Choosing moments to bound the energy of a C₈H₆ hydrocarbon with one square and one pentagon in the Pariser–Parr–Pople model

The molecule is C₈H₆, with the SMILES C=C1C=CC2=CC=C12. Its eight carbons, numbered in that order, have one π orbital each, and the nine bonds are 1–2–…–8, 2–8 and 5–8. The Hamiltonian is H = −Σ tᵢⱼhᵢⱼ + U Σ nᵢ↑nᵢ↓ + Σ Vᵢⱼ(nᵢ − 1)(nⱼ − 1), where hᵢⱼ = Σσ (c†ᵢσ cⱼσ + h.c.) hops along a bond. The hopping tᵢⱼ is 2.6 eV on 1–2 and 3–4, 2.2 eV on 2–3, 2–8 and 4–5, and 2.4 eV on the other bonds, with U = 11.13 eV. The geometry is idealized as flat, with bonds of 1.4 Å, regular rings and radial bonds from the rings. The last sum has each pair of atoms once. At r Å apart, Vᵢⱼ is the Mataga–Nishimoto form U/(1 + Ur/14.4) rounded to 0.01 eV, which at the shortest distances gives 5.35 eV at 1.40 Å, 4.40 eV at 1.98 Å and 4.05 eV at 2.265 Å.

E₀ is the lowest energy of this finite lattice model with eight π electrons. Which of 10 families of constraints raise a lower bound on it most cheaply?

Bounds are rounded outwards (lower ones down, upper ones up). Unless stated otherwise, gaps and percentages come from the printed numbers.

The Hückel levels are −5.715, −3.477, −2.456, 0 (twice), 1.952, 4.317 and 5.379 eV, so eight free electrons leave an open shell, with two in the two orbitals at 0 eV, at a total of −23.30 eV. With the interaction, the best determinant found, which breaks spin symmetry with |n↑ − n↓| up to 0.68, gives E₀ ≤ −12.8763 eV, and a Lanczos vector of spin 0 over 4900 determinants gives E₀ ≤ −14.4988 eV. Their difference, 1.6225 eV, serves as the correlation energy.

A ground state makes the matrix ⟨A†B⟩ positive semidefinite for A, B in any list of operators, and has ⟨A†(Σnᵢ − 8)⟩ = 0, so the least ⟨H⟩ under these conditions is a lower bound. The first list has 1, cᵢσ, nᵢ, nᵢ↑nᵢ↓, cᵢ↑cᵢ↓, the spins Sᵢ and their adjoints. Averaging over spin rotations leaves 212 unknown moments, and the bound is −23.2795 eV. No state has the optimal moments found. They make atom 2 empty, single and double with probabilities p₀ = 0.000, p₁ = 1.000 and p₂ = 0.000, for which Cauchy–Schwarz limits √(⟨h₁₂⟩² + ⟨h₂₃⟩² + ⟨h₂₈⟩²) to √(8p₁)(√p₀ + √p₂) = 0.00, yet they have √(1.521² + 0.820² + 0.896²) = 1.95.

At atom 2 the equations of motion are
  [c₂↑, H] = −2.6c₁↑ − 2.2c₃↑ − 2.2c₈↑ + 11.13n₂↓c₂↑ + φc₂↑,
  [n₂↓c₂↑, H] = 11.13n₂↓c₂↑ + φn₂↓c₂↑ − 2.6(n₂↓c₁↑ − S⁻₂c₁↓ + c†₁↓c₂↑c₂↓) − 2.2(n₂↓c₃↑ − S⁻₂c₃↓ + c†₃↓c₂↑c₂↓) − 2.2(n₂↓c₈↑ − S⁻₂c₈↓ + c†₈↓c₂↑c₂↓),
where φ = 5.35(n₁ − 1) + 5.35(n₃ − 1) + 5.35(n₈ − 1) + 4.05(n₄ − 1) + … is the potential of the other atoms.
They suggest some of these 10 candidates, each taken together with adjoints, spin-rotated images and i ↔ j:
- Hubbard operators: nᵢ↓cᵢ↑ on the 8 atoms
- bond hops: c†ᵢσ cⱼσ′ on the 9 bonds
- bond pairs: cᵢσ cⱼσ′ on the 9 bonds
- spin-dressed electrons: Sᶻᵢcⱼ↑ + S⁻ᵢcⱼ↓ on the 9 bonds
- charge-dressed electrons: nᵢcⱼ↑ on the 9 bonds
- pair-dressed holes: c†ⱼ↓cᵢ↑cᵢ↓ on the 9 bonds
- assisted hops: Σσ (nᵢ,−σ − ½)c†ᵢσ cⱼσ on the 9 bonds
- spin-dressed Hubbard operators: Sᶻᵢ(nⱼ↓ − ½)cⱼ↑ + S⁻ᵢ(nⱼ↑ − ½)cⱼ↓ on the 9 bonds
- distant spin dressings: Sᶻᵢcₖ↑ + S⁻ᵢcₖ↓ on the 11 pairs i, k two bonds apart
- two-site density matrices: ρ ⪰ 0 on the 9 bonds

Each round tries every candidate left. The table gives the share of the remaining gap that it closes, and in brackets the moments that it adds. Of those that close at least 2% and a third of the round's largest share, the best per added moment is kept. A row ends when its family is kept. We stop after six rounds. Figures for sets whose bounds aren't printed use unrounded values.

candidate | round 1 | round 2 | round 3 | round 4 | round 5 | round 6
Hubbard operators | 68% (84) | 58% (57)
bond hops | 63% (309) | 51% (291) | 25% (291) | 40% (252)
bond pairs | 39% (144) | 19% (126) | 0% (126) | 0% (113) | 10% (96)
spin-dressed electrons | 0% (266) | 30% (239) | 38% (347)
charge-dressed electrons | 47% (264) | 29% (237) | 32% (345) | 36% (538) | 24% (499) | 17% (499)
pair-dressed holes | 37% (244) | 16% (226) | 4% (334) | 2% (527) | 8% (501) | 5% (475)
assisted hops | 34% (568) | 20% (541) | 6% (530) | 6% (530) | 15% (688) | 11% (688)
spin-dressed Hubbard operators | 0% (318) | 9% (291) | 18% (347) | 21% (479) | 7% (479) | 6% (479)
distant spin dressings | 0% (364) | 10% (364) | 25% (445) | 13% (681) | 16% (629) | 16% (629)
two-site density matrices | 27% (27)

round | added | moments | largest block | seconds for the kept set | E₀ ≥ | gap/correlation energy
1 | two-site density matrices | 239 | 16 | 0.2 | −20.9522 | 398%
2 | Hubbard operators | 296 | 16 | 0.2 | −17.1778 | 165%
3 | spin-dressed electrons | 643 | 34 | 0.5 | −16.1702 | 103%
4 | bond hops | 895 | 34 | 1.4 | −15.4936 | 61%
5 | bond pairs | 991 | 34 | 1.8 | −15.3983 | 55%
6 | charge-dressed electrons | 1490 | 52 | 4.0 | −15.2483 | 46%

The spin-dressed electrons work together with the two-site density matrices: they raise the bound by under 0.001 eV in round 1, but by 1.926 eV in round 2. Once the Hubbard operators are in, the gain from bond hops falls from 3.303 eV to 0.672 eV. Leaving one family out of the final set multiplies its gap by 1.00 (two-site density matrices), 1.26 (Hubbard operators), 2.1 (spin-dressed electrons), 1.43 (bond hops), 1.01 (bond pairs) and 1.20 (charge-dressed electrons).

Here are some uncertified moments of the optima found, beside the trial state's. Some spin correlations are left out.

moment | round 1 | round 2 | round 6 | trial state
⟨n₁⟩ | 1.000 | 0.996 | 0.991 | 0.984
⟨n₂⟩ | 1.002 | 1.001 | 0.999 | 0.995
⟨n₃⟩ | 0.998 | 1.006 | 1.006 | 1.009
⟨n₄⟩ | 1.002 | 1.007 | 1.005 | 1.006
⟨n₅⟩ | 1.004 | 1.004 | 1.006 | 0.999
⟨n₁↑n₁↓⟩ | 0.061 | 0.085 | 0.101 | 0.119
⟨n₂↑n₂↓⟩ | 0.065 | 0.163 | 0.163 | 0.160
⟨n₃↑n₃↓⟩ | 0.064 | 0.128 | 0.142 | 0.148
⟨n₄↑n₄↓⟩ | 0.066 | 0.150 | 0.147 | 0.154
⟨n₅↑n₅↓⟩ | 0.052 | 0.127 | 0.138 | 0.128
⟨h₁₂⟩ | 1.309 | 1.350 | 1.364 | 1.557
⟨h₂₃⟩ | 1.034 | 0.843 | 0.773 | 0.573
⟨h₂₈⟩ | 0.957 | 0.876 | 0.824 | 0.654
⟨h₃₄⟩ | 1.335 | 1.371 | 1.394 | 1.548
⟨h₄₅⟩ | 1.164 | 1.021 | 0.926 | 0.718
⟨S₁·S₂⟩ | – | – | −0.371 | −0.443
⟨S₂·S₃⟩ | – | – | −0.126 | −0.053
⟨S₂·S₈⟩ | – | – | −0.152 | −0.090
⟨S₃·S₄⟩ | – | – | −0.372 | −0.433

The mean occupations per one-electron orbital, each rounded on its own, are:

level | round 1 | round 2 | round 6 | trial state
−5.715 | 1.998 | 1.975 | 1.944 | 1.932
−3.477 | 1.994 | 1.937 | 1.898 | 1.869
−2.456 | 1.978 | 1.873 | 1.848 | 1.819
0.000 | 1.005 | 0.993 | 0.992 | 0.996
1.952 | 0.008 | 0.171 | 0.188 | 0.221
4.317 | 0.006 | 0.038 | 0.074 | 0.089
5.379 | 0.007 | 0.018 | 0.063 | 0.078

With the multipliers checked in interval arithmetic, the families kept give −15.2483 ≤ E₀ ≤ −14.4988 eV.